Electron capture from hydrogen (n = 1) into F⁸⁺ (n = 6)

An electron in ℝ³ has H = −½Δ − 9/r_A − 1/r_B in atomic units, with A and B fixed R apart. In ξ = (r_A+r_B)/R and η = (r_B−r_A)/R, the level 6hσ of FH⁹⁺ has axial angular momentum m = 0, no node in ξ and 5 nodes in η, and 7iσ has one more in η (the names are those of the united atom). How close do their energies E come for 10 ≤ R ≤ 15?

Bounds are rounded outwards (lower ones down, upper ones up). Percentages and the tables' bounds on the gap come from the printed numbers.

A's n = 6 parabolic state with n₁ = 0, n₂ = 5 has E ≈ −9/8 − 1/R − 5/R² − 230/(9R³), and B's n = 1 state with n₂ = 0 has E ≈ −1/2 − 9/R. To order 1/R these uncertified curves meet at 8/(5/8) = 12.8, and with all their terms at 11.8. Their combinations have 5 + 0 = 5 or 6 nodes in η.

With E = −2p²/R², 2r_Ar_B(H−E) is the sum of X = −∂(ξ²−1)∂ + p²(ξ²−1) − 10Rξ on ξ > 1 and Y = −∂(1−η²)∂ + p²(1−η²) − 8Rη on |η| < 1. Both levels use X's lowest eigenvalue α, with Y's sixth or seventh β. Those never coincide, so 6hσ and 7iσ can't cross. As α + β grows with p and vanishes at a level, the level is above a trial energy exactly when α + β > 0 there. On Laguerre and Legendre series, X and Y are diagonal plus a sum of squares. Dropping the squares beyond a cut gives exact floors under α and β, and zeroing the coefficients beyond it gives ceilings.
At R = 12 and p = 9.55, 6hσ has α ≤ −107.1 and β ≤ 106.4, so α + β ≤ −0.7, and 7iσ has α ≥ −107.2 and β ≥ 107.7, so α + β ≥ 0.5. In Y, 91.20(1−η²) − 96.00η crests at η = −0.53 with the value 116.5, 10.1 above 6hσ's β ≈ 106.4, so the electron has to tunnel from B to A.

At 12, cuts at N Laguerre and L Legendre terms give:
N | L | 6hσ | 7iσ | apart by at least | time
2 | 10 | [−4.60, −1.25] | [−4.35, −1.00] | overlap | 20 ms
2 | 12 | [−2.74, −1.26] | [−1.75, −1.13] | overlap | 20 ms
2 | 14 | [−1.353, −1.266] | [−1.299, −1.221] | overlap | 20 ms
3 | 16 | [−1.298, −1.278] | [−1.255, −1.246] | 0.023 | 20 ms
3 | 18 | [−1.2823, −1.2813] | [−1.2489, −1.2480] | 0.0324 | 20 ms
4 | 20 | [−1.2815, −1.2814] | [−1.2482, −1.2481] | 0.0332 | 20 ms

From 10 to 15 the two trade places. The last column has each one's probability (uncertified) of being on B's side of the crest in Y's potential.
R | 6hσ | 7iσ | gap ≤ | on B
10 | [−1.43, −1.42] | [−1.30, −1.29] | 0.14 | 0.78, 0.21
11.5 | [−1.309, −1.308] | [−1.265, −1.264] | 0.045 | 0.58, 0.39
12 | [−1.28147, −1.28146] | [−1.24819, −1.24818] | 0.0333 | 0.31, 0.67
12.5 | [−1.265, −1.264] | [−1.225, −1.224] | 0.041 | 0.09, 0.89
14 | [−1.238, −1.237] | [−1.149, −1.148] | 0.090 | <0.01, 0.98
15 | [−1.23, −1.22] | [−1.11, −1.10] | 0.13 | <0.01, 0.99

A table says nothing between its rows, but the product RE falls as R grows, by the virial theorem. So on a stretch [x, y] the gap is at least (y × 7iσ's floor at y − x × 6hσ's ceiling at x)/y. For instance,
on [13.9, 15], (13.9×1.23 − 15×1.11)/15 ≥ 0.0298;
on [13.2, 13.9], (13.2×1.249 − 13.9×1.154)/13.9 ≥ 0.0321;
on [12.77, 13.2], (12.77×1.258 − 13.2×1.189)/13.2 ≥ 0.0280;
on [12.12, 12.29], (12.12×1.276 − 12.29×1.236)/12.29 ≥ 0.0223;
on [11.96, 12.12], (11.96×1.283 − 12.12×1.244)/12.12 ≥ 0.0220;
on [11.79, 11.96], (11.79×1.291 − 11.96×1.25)/11.96 ≥ 0.0226;
on [10.66, 11.24], (10.66×1.37 − 11.24×1.272)/11.24 ≥ 0.0273;
on [10, 10.66], (10×1.428 − 10.66×1.285)/10.66 ≥ 0.0545.
12 stretches prove a gap of at least 0.0200, 25 stretches (0.6 s) prove 0.0300, and 62 stretches (1.4 s) prove 0.0327. So the least gap is in [0.0327, 0.0333], which fixes it to 1.8%; its top end is 6.7% of hydrogen's n = 1 binding energy.

The slopes of the two series differ by 8/R² − 10/R³ − 76.7/R⁴ = 0.0461 at R = 12.0. With that, Landau–Zener theory (no bound) gives even odds of capture in one passage at the radial speed π(0.0333)²/(2 ln 2 × 0.0461) = 0.055.